Moment hierarchy for the spin-1/2 XYZ model on a modulated simple cubic lattice, J = (−0.8, 0.4, −1, 0.3), η = 0.8, Δ = 0.2

Spins 1/2 with Pauli matrices X, Y, Z sit on an infinite simple cubic lattice with a periodic pattern of couplings. Its 3D cell has four sites (A1, A2, B1, B2), and B2(0,0,−1) is B2 shifted by (0,0,−1) cells. Each cell's twelve bonds form four symmetry classes:
class 1, J₁ = −0.8: A1–B1, A1–B2(0,0,−1), A2–B1(−1,1,0), A2–B2(−1,0,0) (making chains)
class 2, J₂ = 0.4: B1–B2, B1–B2(0,−1,−1) (making chains)
class 3, J₃ = −1: A1–B1(−1,0,0), A1–B2(−1,0,−1), A2–B1(0,1,0), A2–B2 (making chains)
class 4, J₄ = 0.3: A1–A2, A1–A2(0,−1,−1) (making chains)
H = Σ J (XᵢXⱼ + η YᵢYⱼ + Δ ZᵢZⱼ) counts each bond once, with η = 0.8 and Δ = 0.2. Bound the ground-state energy per site, e.

Bounds and proved ranges are rounded outwards (lower ends down, upper ends up). Gaps and percentages come from the printed numbers.

Let x₁, x₂, x₃, x₄ be the means of ⟨XX⟩ over each class, y₁, y₂, y₃, y₄ those of ⟨YY⟩ over each class and z₁, z₂, z₃, z₄ those of ⟨ZZ⟩ over each class. Then e = −0.8 x₁ + 0.2 x₂ − x₃ + 0.15 x₄ − 0.64 y₁ + 0.16 y₂ − 0.8 y₃ + 0.12 y₄ − 0.16 z₁ + 0.04 z₂ − 0.2 z₃ + 0.03 z₄. One bond splits into blocks with ZZ = −1 and 1, with levels −1.28, 1.6, −0.32, 0 in class 1; −0.8, 0.64, 0, 0.16 in class 2; −1.6, 2, −0.4, 0 in class 3; −0.6, 0.48, 0, 0.12 in class 4. Term by term, e ≥ −1.28 − (1/2) × 0.8 − 1.6 − (1/2) × 0.6 = −3.5800.

Any state bounds e from above. These repeat a unit along the given cell vectors, perhaps with commuting or disjoint gates on top, so that interval arithmetic can evaluate them on the infinite lattice.
optimized unit | repeated by | e ≤
eight unentangled spins | (1,0,0) (0,1,1) (0,1,−1) | −2.15 + 10⁻⁶
eight spins with 24 commuting gates exp(−iθSᶻSᶻ), one a bond, in local axes | (1,0,0) (0,1,1) (0,1,−1) | −2.2008
one 16-site cluster | (1,1,1) (1,1,−1) (1,−1,−1) | −2.1826
one 16-site cluster joined by four 4-site gates | (1,1,1) (1,1,−1) (1,−1,−1) | −2.1981

The matrix ⟨P†Q⟩ over any list of operators is positive semidefinite in every state. A ground state averaged over symmetries keeps its energy, so entries can be equated under translations and 8 point operations, and many vanish or coincide by spin symmetries and time reversal. Optimizing over the remaining entries, or moments, is a semidefinite program, whose dual certificate is verified in interval arithmetic. Lists are centred on A1 and B1, with 1 included, and reach is the sum of an operator's sites' distances from the centre, in bonds. For example, with A1, B1, B1(−1,0,0), A2 as sites 0 to 3, the matrix's real part includes
P \ Q | X₀ | X₁ | X₂ | iZ₀Y₂ | iZ₀Y₃
X₀ | 1 | x₁ | x₃ | y₃ | y₄
X₁ | x₁ | 1 | ⟨X₁X₂⟩ | 0 | 0
X₂ | x₃ | ⟨X₁X₂⟩ | 1 | −z₃ | 0
iZ₀Y₂ | y₃ | 0 | −z₃ | 1 | ⟨Y₂Y₃⟩
iZ₀Y₃ | y₄ | 0 | 0 | ⟨Y₂Y₃⟩ | 1

rung | operators added (how many at each centre) | moments | e ≥ | relative gap to −2.2008 | seconds
1 | X, Y, Z to reach 1 (21+21); H's own bond strings to reach 1 (18+18) | 45 | −2.2988 | 4.5% | <0.1
2 | X, Y, Z to reach 4 (387+387) | 1014 | −2.2988 | 4.5% | 2
3 | other Pauli strings on bonds to reach 1 (36+36) | 1014 | −2.2174 | 0.75% | 2
4 | X, Y, Z to reach 5 (693+693); other Pauli strings on bonds to reach 3 (216+216) | 3567 | −2.2146 | 0.63% | 26

Starting from rung 3's −2.2174, each group of operators is either dropped or extended by one shell, and the extensions' gains were used to choose rung 4:
operators | e ≥ if dropped | next reach (how many) | moments | e ≥ if extended
X, Y, Z | −2.2988 | 5 (693+693) | 1815 | −2.2155
H's own bond strings | −2.2174 | 3 (108+108) | 2304 | −2.2174
other Pauli strings on bonds | −2.2988 | 3 (216+216) | 2766 | −2.2155

Rung 4 raises the −3.5800 found by hand to −2.2146, with a separate certificate that isn't printed. So −2.2146 ≤ e ≤ −2.2008, which is 0.0508 to 0.0646 below the unentangled state's −2.15. Diagonalizing 16 sites with periods (1,1,1) (1,−1,−1) (0,1,−1) gives an uncertified −2.2172, which the lower bound rules out for the infinite lattice. Minimizing and maximizing a mean under rung 3 and e ≤ −2.2008 bounds it too.
symmetry-averaged mean | rung 4, uncertified | best trial state | proved range
x₁ | 0.957 | 0.976 | 0.859 to 0.991
x₂ | −0.951 | −0.973 | −0.989 to −0.838
x₃ | 0.962 | 0.979 | not run
x₄ | −0.951 | −0.974 | not run
y₁ | 0.101 | 0.067 | not run
y₂ | −0.073 | −0.048 | not run
y₃ | 0.125 | 0.088 | not run
y₄ | −0.062 | −0.037 | not run
z₁ | −0.078 | −0.067 | not run
z₂ | −0.056 | −0.048 | not run
z₃ | −0.103 | −0.088 | not run
z₄ | −0.045 | −0.037 | −0.142 to 0.054
XX on A1–B2 (2 steps) | −0.948 | not run | −0.988 to −0.842
XX on A1–A1(1,0,0) (2 steps) | 0.952 | not run | 0.837 to 0.990
XX on A1–A1(0,1,0) (3 steps) | −0.949 | not run | −0.989 to −0.828
XX on A1–A2(1,0,0) (3 steps) | −0.949 | not run | not run
XX on A1–A2(0,1,0) (4 steps) | 0.948 | not run | not run

At other values of Δ, rung 3 and a state with commuting gates, its repeating unit and angles chosen afresh for each row, give these bounds, beside some of the rung's uncertified means:
Δ | e ≥ | e ≤ | relative gap | z₁ | z₂ | z₃ | z₄ | XX on A1–B2
−0.4 | −2.3583 | −2.3181 | 1.7% | −0.16 | −0.01 | −0.20 | −0.01 | −0.84
−0.2 | −2.2998 | −2.2702 | 1.3% | −0.13 | −0.03 | −0.17 | −0.02 | −0.88
0 | −2.2533 | −2.2309 | 1.0% | −0.10 | −0.05 | −0.14 | −0.04 | −0.92
0.4 | −2.1925 | −2.1805 | 0.55% | −0.06 | −0.07 | −0.07 | −0.06 | −0.96
0.6 | −2.1795 | −2.1702 | 0.43% | −0.03 | −0.09 | −0.04 | −0.08 | −0.97
1 | −2.2256 | −2.1802 | 2.1% | 0.51 | −0.57 | 0.51 | −0.57 | −0.51